Free energy of the lattice gas with at most three particles to a bond on the sodalite net

The infinite sodalite net has sites A to F in each cell (x,y,z). The bonds are A–B, A–C, A–D(1,0,0), A–E(0,0,−1), B–C(0,1,0), B–D, B–F(0,0,−1), C–E, C–F(1,0,0), D–E(0,1,0), D–F, E–F and their translates, where a bare letter means cell 0. Each site holds n = 0 to 3 particles, and cᵢⱼ is 1 if nᵢ + nⱼ > 3 and otherwise 0. The Boltzmann weight has a factor (1 − cᵢⱼ) for each bond and (3/2)^nᵢ for each site. Z sums these weights on a box of N sites with free boundaries. Bound p = lim (ln Z)/N, which is −βf per site.

Bounds are rounded outwards (lower ones down, upper ones up), and the gaps between them come from the printed numbers.

Label sublattices by x + y + z mod 2, and give the states 0, 1, 2, 3 independent probabilities (4/19, 6/19, 9/19, 0) on A₀, B₁, C₁, D₀, E₀ and F₁; (2/5, 3/5, 0, 0) on A₁, B₀, C₀, D₁, E₁ and F₀, which breaks no exclusion. By Gibbs–Bogoliubov, p is at least any state's entropy plus its mean log weight, here 0.8595 + (177/190) ln(3/2), so p ≥ 1.2372.

Order the sites by z, then y, then x, then letter, and write the weight as a product of one factor W per site, which depends on that site and on a few earlier ones, its shield. Summing over the last site turns its W into a number R(shield), and so on backwards, so each site multiplies Z by between min R and max R. Moving a positive factor from some sites in one W to their translates in another leaves p unchanged, and can make R more even. Each site is numbered 0, and its shield 1, 2, … is the first k of its list, but always includes those before the semicolon, with which it interacts.
A: E(0,0,−1); B(0,−1,0), F(0,0,−1), F(1,0,−1), A(−1,0,0), D(0,−1,0)
B: A, F(0,0,−1); A(−1,0,0), E(0,1,−1), C(−1,0,0), F(0,1,−1)
C: A, B(0,−1,0); D(0,−1,0), D(1,−1,0), C(−1,0,0), B(1,−1,0)
D: B, A(−1,0,0); C(−1,0,0), C, D(0,−1,0), B(−1,0,0)
E: C, D(0,−1,0); D, C(−1,0,0), F(0,−1,0), E(−1,0,0)
F: E, D, C(−1,0,0); E(−1,0,0), F(−1,0,0), F(0,−1,0)
States that break an exclusion within the shield cannot occur, and are left out.

With nothing moved, only the sites that interact with site 0 matter.
A: W = (1 − c₀₁) · (3/2)^n₀, so R(0) = 1 + 3/2 + 9/4 + 27/8 = 65/8, R(1) = 1 + 3/2 + 9/4 = 19/4, R(2) = 1 + 3/2 = 5/2, R(3) = 1.
B: W = (1 − c₀₁)(1 − c₀₂) · (3/2)^n₀, so R(00) = 1 + 3/2 + 9/4 + 27/8 = 65/8, R(01) = R(10) = R(11) = 1 + 3/2 + 9/4 = 19/4, R(02) = R(12) = R(20) = R(21) = R(22) = 1 + 3/2 = 5/2, and otherwise R = 1.
C: W = (1 − c₀₁)(1 − c₀₂) · (3/2)^n₀, so R(00) = 1 + 3/2 + 9/4 + 27/8 = 65/8, R(01) = R(10) = R(11) = 1 + 3/2 + 9/4 = 19/4, R(02) = R(12) = R(20) = R(21) = R(22) = 1 + 3/2 = 5/2, and otherwise R = 1.
D: W = (1 − c₀₁)(1 − c₀₂) · (3/2)^n₀, so R(00) = 1 + 3/2 + 9/4 + 27/8 = 65/8, R(01) = R(10) = R(11) = 1 + 3/2 + 9/4 = 19/4, R(02) = R(12) = R(20) = R(21) = R(22) = 1 + 3/2 = 5/2, and otherwise R = 1.
E: W = (1 − c₀₁)(1 − c₀₂) · (3/2)^n₀, so R(00) = 1 + 3/2 + 9/4 + 27/8 = 65/8, R(01) = R(10) = R(11) = 1 + 3/2 + 9/4 = 19/4, R(02) = R(12) = R(20) = R(21) = R(22) = 1 + 3/2 = 5/2, and otherwise R = 1.
F: W = (1 − c₀₁)(1 − c₀₂)(1 − c₀₃) · (3/2)^n₀. The 64 sums run from R(003) = 1 to R(000) = 1 + 3/2 + 9/4 + 27/8 = 65/8.
Hence 1 × 1 × 1 × 1 × 1 × 1 ≤ e^(6p) ≤ 65/8 × 65/8 × 65/8 × 65/8 × 65/8 × 65/8, and 0.000 ≤ p ≤ 2.095.

At k = 1, move factors from 2 of B to 0 of F; 2 of D to 0 of A; 1 of D to 0 of B; 3 of F to 0 of C; 1 of A to 0 of E; 1 of B to 0 of A; 1 of E to 0 of C and 2 of E to 0 of D.
A: W = (1 − c₀₁) · (3/2)^n₀ · (3/4)^n₀ · (7/6)^(n₁²) · (9/10)^(n₀²), so R(0) = 1 + 1.012500 + 0.830377 + 0.551620 ≈ 3.394, R(1) = 1.167 + 1.181 + 0.969 = 3.317, R(2) = 1.8526 + 1.8758 ≈ 3.728, R(3) = 4.004.
B: W = (1 − c₀₁)(1 − c₀₂) · (3/2)^n₀ · (4/3)^(−n₀ + n₂) · (10/9)^(n₁²), so R(00) = 4.814, R(01) = 4.521, R(02) = 3.778, R(03) = 2.370, R(10) = 3.767, R(11) = 5.023, R(12) = 4.198, R(13) = 2.634, R(20) = 3.239, R(21) = 4.318, R(22) = 5.758, R(23) = 3.613, R(30) = 2.581, R(31) = 3.442, R(32) = 4.589, R(33) = 6.118.
C: W = (1 − c₀₁)(1 − c₀₂) · (3/2)^n₀ · (5/8)^n₀ · (10/11)^(n₀²), so R(00) = 1 + 0.8523 + 0.6003 + 0.3494 = 2.802, R(01) = R(10) = R(11) = 1 + 0.8523 + 0.6003 ≈ 2.453, R(02) = R(12) = R(20) = R(21) = R(22) = 1 + 0.852 = 1.852, and otherwise R = 1.000.
D: W = (1 − c₀₁)(1 − c₀₂) · (3/2)^n₀ · (4/3)^(n₁ + n₂) · (10/11)^(n₀²), so R(00) = 5.332, R(01) = R(10) = 5.201, R(02) = R(20) = 4.202, R(03) = R(30) = 2.370, R(11) = 6.934, R(12) = R(21) = 5.603, R(13) = R(31) = 3.160, R(22) = 3.160 + 4.310 = 7.470, R(23) = R(32) = 4.214, R(33) = 5.619.
E: W = (1 − c₀₁)(1 − c₀₂) · (3/2)^n₀ · (6/7)^(n₀²) · (11/10)^(n₁² + n₂²), so R(00) = 4.343, R(01) = R(10) = 3.850, R(02) = R(20) = 3.347, R(03) = R(30) = 2.358, R(11) = 4.235, R(12) = R(21) = 3.681, R(13) = R(31) = 2.594, R(22) = 4.900, R(23) = R(32) = 3.452, R(33) = 5.560.
F: W = (1 − c₀₁)(1 − c₀₂)(1 − c₀₃) · (3/2)^n₀ · (3/4)^n₀ · (8/5)^n₃. The 64 sums run from R(030) = 1 to R(002) = 64/25 + 72/25 = 136/25.
Hence, rounding outwards, 3.316 × 2.370 × 1.000 × 2.370 × 2.357 × 1 ≤ e^(6p) ≤ 4.005 × 6.119 × 2.803 × 7.471 × 5.560 × 136/25, and 0.630 ≤ p ≤ 1.609.

Next, arbitrary moved factors are optimized for each side separately, the lower one by a local search. The upper bound is then the Markov entropy decomposition, which replaces the entropy per site by that of a site given its shield. Gaps are relative to Δ ≈ 1.30, the midpoint of the best bounds.
k | shield states | p ≥ | p ≤ | gap/Δ | time
1 | 132 | 1.275 | 1.436 | 12% | 0.2 s
2 | 144 | 1.275 | 1.410 | 10% | 0.3 s
3 | 312 | 1.277 | 1.335 | 4.5% | 0.4 s
4 | 1,152 | 1.277 | 1.322 | 3.5% | 0.7 s
5 | 3,680 | 1.277 | 1.320 | 3.3% | 3 s
6 | 10,240 | 1.277 | 1.318 | 3.2% | 14 s

The Bethe approximation, 1.3039, is not excluded by the bounds. At k = 3, the upper bound is 2.095 with nothing moved, 1.436 with one-site factors and 1.335 with pairs, as with all factors.

The local distribution that attains the k = 6 upper bound has, uncertified, ⟨nᵢ⟩ = 0.913, against 0.932 in the product state. With the weight (3/2)^(nᵢ) changed to w^(nᵢ), the bounds on p are these.
w | product state ≥ | k = 3 ≥ | k = 3 ≤
8/7 | 1.000 | 1.059 | 1.096
5/4 | 1.074 | 1.129 | 1.172
4/3 | 1.130 | 1.180 | 1.228
3/2 | 1.237 | 1.277 | 1.335
5/3 | 1.337 | 1.368 | 1.434
2 | 1.522 | 1.525 | 1.615
3 | 1.975 | 1.890 | 2.052